Quantum Max Cut on a graph with 11 vertices and 19 edges

On 11 qubits, hᵢⱼ = (1 − SWAPᵢⱼ)/2 projects on a singlet. Bound the top eigenvalue λ of Σ hᵢⱼ over the 19 edges 1–2, 1–4, 1–9, 2–3, 2–4, 2–5, 3–4, 3–10, 4–5, 5–6, 6–7, 6–9, 6–10, 7–8, 7–11, 8–9, 8–11, 9–10, 10–11.

Bounds are rounded outwards (lower ones down, upper ones up). Percentages come from the printed bounds, and the share of λ that the matching achieves is rounded down.

Any state's score bounds λ from below. A maximum cut, {1,3,5,7,9,11} | {2,4,6,8,10}, misses 1–9, 2–4, 6–10, 7–11, and scores 15/2 as a product state. Singlets on the matching 1–4, 3–10, 5–6, 7–11, 8–9 leave 1/4 on the other edges, and score 5 + 14/4 = 8.5.

From above, a star of d edges has Σh ≤ (d+1)/2, so the positive parts of 2⟨h⟩ − 1 form a fractional matching. Its dual, yᵢ + yⱼ ≥ 1 with y = 1/2 on every vertex, gives λ ≤ (19 + 5.5)/2 = 12.25.

Squares of Hermitian operators are nonnegative, and expand by h² = h and {hᵢⱼ, hᵢₖ} = (hᵢⱼ + hᵢₖ − hⱼₖ)/2. Images are under the 12 symmetries generated by (3 5)(6 10)(7 11), (2 4) and (1 3)(8 11)(9 10).
  (2 − (h₁,₂ + h₂,₃ + h₂,₄ + h₂,₅))² = 4 − 1.5(h₁,₂ + h₂,₃ + h₂,₄ + h₂,₅) − 0.5(h₁,₃ + h₁,₄ + h₁,₅ + h₃,₄ + h₃,₅ + h₄,₅), weight 15, 2 images
  (4 − 2(h₁,₉ + h₈,₉) − (h₆,₉ + h₉,₁₀))² = 16 − 8(h₁,₉ + h₈,₉) − 4.5(h₆,₉ + h₉,₁₀) − (h₁,₆ + h₁,₁₀ + h₆,₈ + h₈,₁₀) − 2h₁,₈ − 0.5h₆,₁₀, weight 2, 3 images
  (5 − 3(h₁,₉ + h₈,₉) − (h₆,₉ + h₉,₁₀))² = 25 − 13.5(h₁,₉ + h₈,₉) − 5.5(h₆,₉ + h₉,₁₀) − 1.5(h₁,₆ + h₁,₁₀ + h₆,₈ + h₈,₁₀) − 4.5h₁,₈ − 0.5h₆,₁₀, weight 1, 3 images
  (3 − 2(h₇,₈ + h₇,₁₁ + h₈,₁₁))² = 9 − 6(h₇,₈ + h₇,₁₁ + h₈,₁₁), weight 5
The weighted sum is ≥ 0, with constant 2×15×4 + 3×2×16 + 3×25 + 5×9 = 336. Dropping non-edges, each coefficient of −h should reach 30:
  1–2, 1–4, 2–3, 2–5, 3–4, 4–5: 15×1.5 + 15×0.5 = 30
  1–9, 3–10, 5–6: 2×8 + 13.5 = 29.5, short by 0.5 each
  2–4: 2×15×1.5 = 45
  6–7, 8–9, 10–11: 2×8 + 13.5 = 29.5, short by 0.5 each
  6–9, 6–10, 9–10: 2×2×4.5 + 2×0.5 + 2×5.5 + 0.5 = 30.5
  7–8, 7–11, 8–11: 5×6 = 30
Since h ≤ 1, λ ≤ (336 + 3)/30 = 11.3.

Diagonalization certifies 10.25811 ≤ λ ≤ 10.25812. Measured from the lower end, the stars are 19% off and these squares 10%. At level k of a hierarchy, a semidefinite program finds the best sum of squares of degree-k polynomials in Paulis or swaps:
  Pauli level 1 (13 moments): λ ≤ 13.7512, 34% off
  swap level 1 (151 moments): λ ≤ 10.5903, 3.2% off
  Pauli level 2 (151 moments, 0.2 s): λ ≤ 10.3726, 1.1% off
  swap level 1 plus products of two edges (560 moments, 1 s): λ ≤ 10.25884, 0.0071% off

Uncertified ⟨h⟩ at swap level 1 (in brackets, the top eigenstate), for one edge of each symmetry class: 0.63 (0.65) on 1–2, 0.58 (0.39) on 1–9, 0.05 (0.00) on 2–4, 0.78 (0.82) on 6–7, 0.41 (0.45) on 6–9, 0.48 (0.45) on 7–8. The relaxation puts 17.724 on the 55 pairs within {1…11}, where a total spin ≥ 1/2 allows (11 − 1)(11 + 3)/8 = 17.5. That constraint alone gives 10.5183, closing 22% of the gap.

Total spin 11/2 scores 0. For each lower total spin S, the top eigenvalue, and its bound from swap level 1 with ⟨hS²⟩ = S(S+1)⟨h⟩ imposed:
  S = 9/2, irrep [10,1], dimension 11 − 1 = 10: x/2 ≈ 2.940, where x³ − 12x² + 45x − 53 = 0; bound 3.132
  S = 7/2, irrep [9,2], dimension 55 − 11 = 44: 5.582; bound 5.946
  S = 5/2, irrep [8,3], dimension 165 − 55 = 110: 7.595; bound 8.136
  S = 3/2, irrep [7,4], dimension 330 − 165 = 165: 9.121; bound 9.652
  S = 1/2, irrep [6,5], dimension 462 − 330 = 132: 10.258; bound 10.517
Only S = 1/2 has a bound reaching λ.

By the printed squares alone, the matching achieves 8.5/11.3 ≥ 75.2% of λ.